Interstitial ordering on the fcc lattice, with V₁, V₃ and W

The infinite fcc lattice consists of the integer points (x, y, z) with x + y + z even, with metric R² = x² + y² + z². Each site has an occupation n = 0 or 1, and H = Σ V nᵢnⱼ + Σ W nᵢnⱼnₖ, counting each pair once, with couplings labelled by symmetry class. The particles model guest atoms in the octahedral holes of an fcc host, ignoring any lower symmetry of the host. W acts on every image of the right triangle (0,0,0), (2,0,0), (1,1,0) (12 per site).

class | R² | example | pairs per site
1 | 2 | (0,0,0) to (1,1,0) | 6
3 | 6 | (0,0,0) to (2,1,1) | 12

Bound the least energy per site E₀ at each filling θ from 0 to 1/2, for (V₁, V₃, W) = (5, 1, 1) and (−5, 1, 1).

With spatial averages θ = ⟨n⟩, P = ⟨nᵢnⱼ⟩ and T = ⟨nᵢnⱼnₖ⟩, the energy per site is E = 6V₁P₁ + 12V₃P₃ + 12WT. An inequality that holds in every state of a small cluster can be averaged over all the cluster's symmetry images. That makes it a linear constraint on these moments in any configuration, periodic or not. Below, a, b, c, … are the values on a cluster's sites, in order, and brackets give the classes of their pairs. Coexisting domains of two structures attain the chord between their points (θ, E). Kanamori's method proves a chord to be E₀ by writing E minus the chord as a sum of nonnegative terms.

For (5, 1, 1), E = 30P₁ + 12P₃ + 12T. A search of periodic cells suggests these structures, with moments (θ, P₁, P₃, T):
I: the empty lattice; (0, 0, 0, 0); E = 0
II: particles only at (0,0,0), with periods (2,0,0), (0,2,0), (0,0,2) (4-site cell); (1/4, 0, 0, 0); E = 0
III: particles only at (0,0,0), (0,1,1), (0,1,3), with periods (2,2,0), (2,0,2), (0,2,2) (8-site cell); (3/8, 1/12, 1/12, 1/24); E = 4
IV: particles only where y ≡ 0 mod 2 (2-site cell); (1/2, 1/6, 1/6, 1/6); E = 9

Chord I–II is exact, as E = 30P₁ + 12P₃ + 12T ≥ 0.
On the tetrahedron a (0,−1,−1), b (2,0,0), c (1,1,0), d (1,0,1) [bc, bd, cd in class 1; ab, ac, ad in 3], the integer N = a+b+c+d has ⟨N⟩ = 4θ and ⟨N²⟩ = 4θ + 6P₁ + 6P₃, so (N−1)(N−2) ≥ 0 gives L₁ = 1 − 4θ + 3P₁ + 3P₃ ≥ 0.
On the 6-site cluster a (1,−1,0), b (0,0,0), c (2,0,0), d (1,1,0), e (1,0,1), f (0,1,1), add these lines, whose means follow the arrows:
  −(a + b + c + d) − 2(e + f) → −8θ
  2ef + ae + be + bf + ce + de + df → 8P₁
  af + cf → 2P₃
  abc + abd + acd + bcd → 4T
Over 2⁶ states the least sum is −2, so L₂ = 1 − 4θ + 4P₁ + P₃ + 2T ≥ 0.
Chord II–III is exact, as E − (32θ − 8) = 2L₁ + 6L₂ ≥ 0.
On the regular tetrahedron a (0,0,0), b (1,1,0), c (1,0,1), d (0,1,1) [all pairs in class 1], N = a+b+c+d has ⟨N⟩ = 4θ and ⟨N²⟩ = 4θ + 12P₁, so (N−1)(N−2) ≥ 0 gives L₃ = 1 − 4θ + 6P₁ ≥ 0.
On a cluster of 9 sites, optimized weights (not listed), checked on all 2⁹ states, give L₄ = 8 − 29θ + 21P₁ + 9P₃ + 9T ≥ 0.
Chord III–IV is exact, as E − (40θ − 11) = (1/3)L₃ + (4/3)L₄ ≥ 0.

So at chemical potential μ the ground state has θ = 1/4 for 0 < μ < 32 and θ = 3/8 for 32 < μ < 40. A linear program at fixed θ also bounds E₀, starting from the range that the one-site moment leaves each term alone (Fréchet's inequalities). The table gives its bound at the θ of II, III and IV as larger clusters are admitted, and the worst gap there, relative to the 3 by which IV beats a random arrangement with the same θ, which has E = 12.

θ | 1/4 | 3/8 | 1/2 | gap
each term alone (Fréchet) | 0 | 0 | 0 | 300%
plus L on ≤ 4 sites | 0 | 7/2 | 7 | 67%
plus L on ≤ 6 sites | 0 | 4 | 8 | 33%
plus L on ≤ 9 sites | 0 | 4 | 9 | 0

For (−5, 1, 1), E = −30P₁ + 12P₃ + 12T. The candidates are:
I: θ = 0, E = 0
V: particles only where x + y − z ≡ 0 mod 3 (3-site cell); (1/3, 1/6, 1/12, 0); E = −4
VI: particles only where x + y − z ≡ 0, 2 mod 8 (4-site cell); (1/2, 3/8, 1/4, 1/4); E = −21/4

On (0,0,0), (2,0,0), (1,1,0) [ac, bc in class 1; abc in T], L₅ = ⟨c(1−a)(1−b)⟩ = θ − 2P₁ + T ≥ 0.
On the tetrahedron a (0,0,0), b (2,0,0), c (1,1,0), d (1,2,1) [ac, bc, cd in 1; ad, bd in 3; abc in T], L₆ = ⟨ad(1−c) + abd + bd(1−a)(1−c) + c(1−a)(1−b)(1−d)⟩ = θ − 3P₁ + 2P₃ + T ≥ 0.
Chord I–V is exact, as E + 12θ = 6L₅ + 6L₆ ≥ 0.
On a cluster of 9 sites, optimized weights (not listed), checked on all 2⁹ states, give L₇ = 1 + 3θ − 16P₁ + 8P₃ + 6T ≥ 0.
Chord V–VI is exact, as E − (−(15/2)θ − 3/2) = 3L₅ + (3/2)L₇ ≥ 0.
So θ = 1/3 for −12 < μ < −15/2. At θ = 1/3 the linear program's bound, with Fréchet's inequalities always kept, drops from −4 to −19/4 without L₅. No other single L matters there.

The searches whose results were kept took 0.6 s, with candidate clusters and inequalities already listed.